The magnetization curve of the spin-(½, 1, ½) Heisenberg trimerized chain

Each cell n ∈ ℤ has spins aₙ, bₙ and cₙ of lengths ½, 1 and ½ (ħ = 1), and

H = H₀ − h Sᶻ_total, with H₀ = Σₙ [aₙ·bₙ + bₙ·cₙ − 0.5 cₙ·aₙ₊₁].

Bound M, the ground state's Sᶻ per cell, for h ≥ 0.

Bounds on energies, M and h are rounded outwards (lower ones down, upper ones up). Widths come from the printed bounds.

Let e(h) be the ground-state energy per cell. At h = 1.8, the translates of

K = 0.3 a₁·b₁ + 0.7 a₂·b₂ + b₁·c₁ − 0.5 c₁·a₂ − 0.5 aᶻ₁ − 1.3 aᶻ₂ − 1.2 bᶻ₁ − 0.6 bᶻ₂ − 1.8 cᶻ₁

add up to H. The lowest sectors of K begin at −2.510 for total Sᶻ = ½ (18 states), −2.870 for 3/2 (12), −2.841 for 5/2 (5) and −2.725 for 7/2 (1). So e(1.8) ≥ −2.870.

Below, L ≤ e comes in the same way from clusters of up to eight spins, with the best added operator that cancels between translates. These are separate certificates, which are not printed, and L(1.8) = −2.8496 improves on the bound from K. A matrix-product state with ⟨H₀⟩ ≤ ε and magnetization m (both rounded safely) gives e ≤ U = ε − hm, rounded up. Reversing all spins shows that M ≥ 0 for h > 0. A ground state at h is a trial state at h′, so (h′ − h)M ≤ U(h) − L(h′), and the best h′ on each side gives the last column. A cluster certificate proves M = 2 for h > 2.001.

h | ε | m | U | L | proved M
0 | −2.01691 | 0 | −2.01691 | −2.01715 | within ±0.00030
0.2 | −2.01691 | 0 | −2.01691 | −2.01715 | 0 to 0.00040
0.4 | −2.01691 | 0 | −2.01691 | −2.01715 | 0 to 0.00060
0.6 | −2.01691 | 0 | −2.01691 | −2.01715 | 0 to 0.0012
0.8 | −2.01691 | 0 | −2.01691 | −2.01715 | 0 to 0.31
1 | −1.4711 | 0.5989 | −2.07 | −2.0783 | 0.26 to 0.90
1.2 | −1.04877 | 1 | −2.24877 | −2.24961 | 0.85 to 1.01
1.4 | −1.04877 | 1 | −2.44877 | −2.44959 | 0.9958 to 1.0021
1.6 | −1.04877 | 1 | −2.64877 | −2.64959 | 0.9979 to 1.0042
1.8 | −1.04877 | 1 | −2.84877 | −2.8496 | 0.99 to 1.39
2 | 0.87501 | 2 | −3.12499 | −3.12501 | 1.37 to 2
2.2 | 0.875 | 2 | −3.525 | −3.525 | 2

The trial energy −2.01691 exceeds L(0.8) by at most 0.00024, so M ≤ 0.00024/(0.8 − h) below 0.8. For 0 < h ≤ 0.6, this keeps M within 0 to 0.0012. The trial state at h = 0 has, averaged over n, ⟨aₙ·bₙ⟩ = −0.992, ⟨bₙ·cₙ⟩ = −0.992 and ⟨cₙ·aₙ₊₁⟩ = 0.064.

The trial energy −1.04877 − h exceeds L(1.2) by at most 0.00084 and L(1.8) by at most 0.00083, so 1 − 0.00084/(h − 1.2) ≤ M ≤ 1 + 0.00083/(1.8 − h) in between. For 1.35 ≤ h ≤ 1.65, this keeps M within 0.994 to 1.006, where 1 is 1/2 of saturation. The trial state at h = 1.2 has, averaged over n, ⟨aᶻₙ⟩ = 0.260, ⟨bᶻₙ⟩ = 0.479, ⟨cᶻₙ⟩ = 0.260, ⟨aₙ·bₙ⟩ = −0.493, ⟨bₙ·cₙ⟩ = −0.493 and ⟨cₙ·aₙ₊₁⟩ = 0.127.

At h = 1.6, the rows 1.2 and 1.8 give (−2.24961 + 2.64877)/0.4 ≤ M ≤ (−2.64877 + 2.8496)/0.2. That interval depends on the cluster (a run of sites in the order a₁, b₁, c₁, a₂, …) as follows. The row a₁…b₂ beats the −2.870 of K on the same cluster, because K has only simple weights and no other added operator.

best of up to three clusters of each length, by the sum of both L | L(1.2) | L(1.8) | M(1.6) | width, as a part of saturation | time
a₁…a₂ | −2.267 | −2.888 | 0.95 to 1.20 | 13% | 0.06 s
a₁…b₂ | −2.263 | −2.8576 | 0.964 to 1.045 | 4.1% | 0.1 s
a₁…c₂ | −2.2557 | −2.8555 | 0.982 to 1.034 | 2.6% | 0.2 s
a₁…a₃ | −2.2514 | −2.8501 | 0.993 to 1.007 | 0.70% | 0.4 s
first table (up to 8 spins) | −2.24961 | −2.8496 | 0.9979 to 1.0042 | 0.32% | 3 s

The rounded table can't prove an exactly flat plateau, but it limits how wide one can be. A state of magnetization M has ⟨H₀⟩ ≥ L + hM for every row of the first table. To be a ground state it must lie at or below every trial energy, which is possible only between the fields listed here for chosen values of M.

M | ⟨H₀⟩ ≥ | lowest h | highest h
0 | −2.01715 | 0 | (−1.4711 + 2.01715)/0.5989 ≤ 0.92
1 | −1.04959 | (−1.04959 + 1.4711)/(1 − 0.5989) ≥ 1.05 | (0.875 + 1.04959)/(2 − 1) ≤ 1.93